Freezing one spin at a time: a lower bound for an acyclic C₁₃H₁₅ cation in the Hubbard model

The neutral parent is C₁₃H₁₅, with the SMILES [CH2]C(C(=C)C=CC=C)=C(C=C)C=C. Its 13 carbons, numbered in that order, have one π orbital each, and the 12 bonds are 1–2–3–4, 5–6–7–8, 9–10–11, 12–13, 2–9, 3–5 and 9–12. The Hamiltonian is H = −t Σ hᵢⱼ + U Σ nᵢ↑nᵢ↓, where hᵢⱼ = Σσ (c†ᵢσ cⱼσ + h.c.) hops along a bond. Here t = 1 and U = 2, so energies are in units of t.

We bound E₀, the lowest energy of this finite lattice model with 12 π electrons, from below using only 13×13 matrices.

Bounds are rounded outwards (lower ones down, upper ones up), unless marked “about”. Gaps and percentages come from the printed numbers.

The Hückel levels are ±2.224, ±1.777, ±1.414, ±1, ±0.845, ±0.423 and 0, so 12 free electrons close a shell below a gap of 0.423. Minimizing the one-body part and the interaction separately gives about −15.37. From above, the best determinant found, which breaks spin symmetry with |n↑ − n↓| up to 0.58, gives −9.847 and a matrix-product state of bond dimension 200 gives E₀ ≤ −10.837, a correlation energy of 0.990.

Every multiplet has a state with six electrons of each spin. Write H = H↑ + H↓, where H↑ has the up spins' one-body terms and half of the interaction. The down electrons don't move in H↑ (a Falicov–Kimball model), so its minimum is found by freezing them on six atoms, raising those by 1, and filling the lowest six levels. H↓ has the same minimum. There are 1,716 patterns, in 1,044 symmetry classes, and all were bounded in interval arithmetic in 0.1 s. These are the lowest eight and the highest two. A bond is cut if just one of its ends holds a frozen electron.

frozen on | equivalent patterns | bonds cut | moving electrons there | energy ≥
{1, 6, 8, 9, 11, 13} | 1 | 9 | 1.40 | −5.7830
{1, 3, 8, 9, 11, 13} | 1 | 10 | 1.45 | −5.7475
{1, 4, 5, 9, 11, 13} | 1 | 9 | 1.49 | −5.7286
{1, 3, 6, 8, 11, 13} | 1 | 9 | 1.42 | −5.7284
{1, 5, 7, 9, 11, 13} | 1 | 10 | 1.49 | −5.7162
{1, 3, 6, 9, 11, 13} | 1 | 11 | 1.51 | −5.7106
{4, 5, 7, 9, 11, 13} | 1 | 10 | 1.46 | −5.7084
{1, 4, 7, 9, 11, 13} | 1 | 9 | 1.50 | −5.7054
{2, 5, 6, 7, 8, 9} | 1 | 5 | 1.96 | −5.0908
{2, 3, 5, 6, 7, 10} | 2 | 6 | not unique | −5.0874

With {1, 6, 8, 9, 11, 13} frozen, the filled levels are −2.010, −1.414, −1.071, −0.618, −0.501 and −0.168, and the next is 1.000. Before rounding, the filled levels add up to the table's first energy, so E₀ ≥ 2×(−5.7830) = −11.5660. That closes 84% of the distance from −15.37 to the upper bound and leaves 74% of the correlation energy.

Nothing yet makes the frozen and the moving electrons share one density, as the two spins do at Sᶻ = 0 in any multiplet. Adding Σ wᵢ(nᵢ↑ − nᵢ↓) to H↑ and subtracting it from H↓ leaves H unchanged, and keeps the halves mirror images. A moving electron now pays wᵢ and a frozen one −wᵢ. The table gives mean densities per spin and atom for the pattern above, each rounded on its own, and tuned values of w, with w₁ = 0.

equivalent atoms | frozen | moving | trial state | w
1 | 1 | 0.19 | 0.42 | 0
2 | 0 | 0.66 | 0.46 | 0.11
3 | 0 | 0.48 | 0.50 | 0.1
4 | 0 | 0.70 | 0.49 | 0.02
5 | 0 | 0.70 | 0.50 | 0.06
6 | 1 | 0.28 | 0.50 | 0.06
7 | 0 | 0.69 | 0.50 | 0.09
8 | 1 | 0.22 | 0.50 | 0.04
9 | 1 | 0.28 | 0.38 | 0.05
10, 12 | 0 | 0.69 | 0.46 | 0.11
11, 13 | 1 | 0.21 | 0.42 | 0.02

lowest patterns now | bonds cut | filled levels' sum ≥ | Σw over the pattern | energy ≥
{4, 5, 6, 8, 10, 12} | 8 | −5.1809 | 0.4 | −5.5809
{1, 3, 6, 8, 10, 12} | 11 | −5.1576 | 0.42 | −5.5776
{1, 3, 7, 9, 10, 12} | 9 | −5.1172 | 0.46 | −5.5772
{1, 3, 7, 9, 11, 12} | 10 | −5.2060 | 0.37 | −5.5760
{1, 2, 4, 7, 10, 12} | 9 | −5.1356 | 0.44 | −5.5756
{2, 4, 5, 7, 11, 12} | 11 | −5.1652 | 0.41 | −5.5752

So E₀ ≥ 2×(−5.5809) = −11.1618, and the gap shrinks by 55%, to 33% of the correlation energy. For other U and electron numbers N the same steps give:

U | N | a lowest pattern at w = 0 | bonds cut | E₀ ≥ | with tuned w | E₀ ≤ (determinant)
−4 | 12 | {2, 4, 5, 7, 10, 12} | 12 | −32.040 | −31.755 | −29.577
0.5 | 12 | {1, 6, 8, 9, 11, 13} | 9 | −14.202 | −14.070 | −13.964
4 | 12 | {1, 6, 8, 9, 11, 13} | 9 | −9.394 | −8.839 | −6.426
8 | 12 | {1, 6, 8, 9, 11, 13} | 9 | −7.171 | −6.590 | −3.991
16 | 12 | {1, 6, 8, 9, 11, 13} | 9 | −5.501 | −5.029 | −2.861
2 | 10 | {1, 4, 8, 11, 13} | 5 | −12.301 | −11.650 | −10.572
2 | 14 | {2, 3, 4, 5, 7, 10, 12} | 9 | −9.566 | −9.162 | −7.847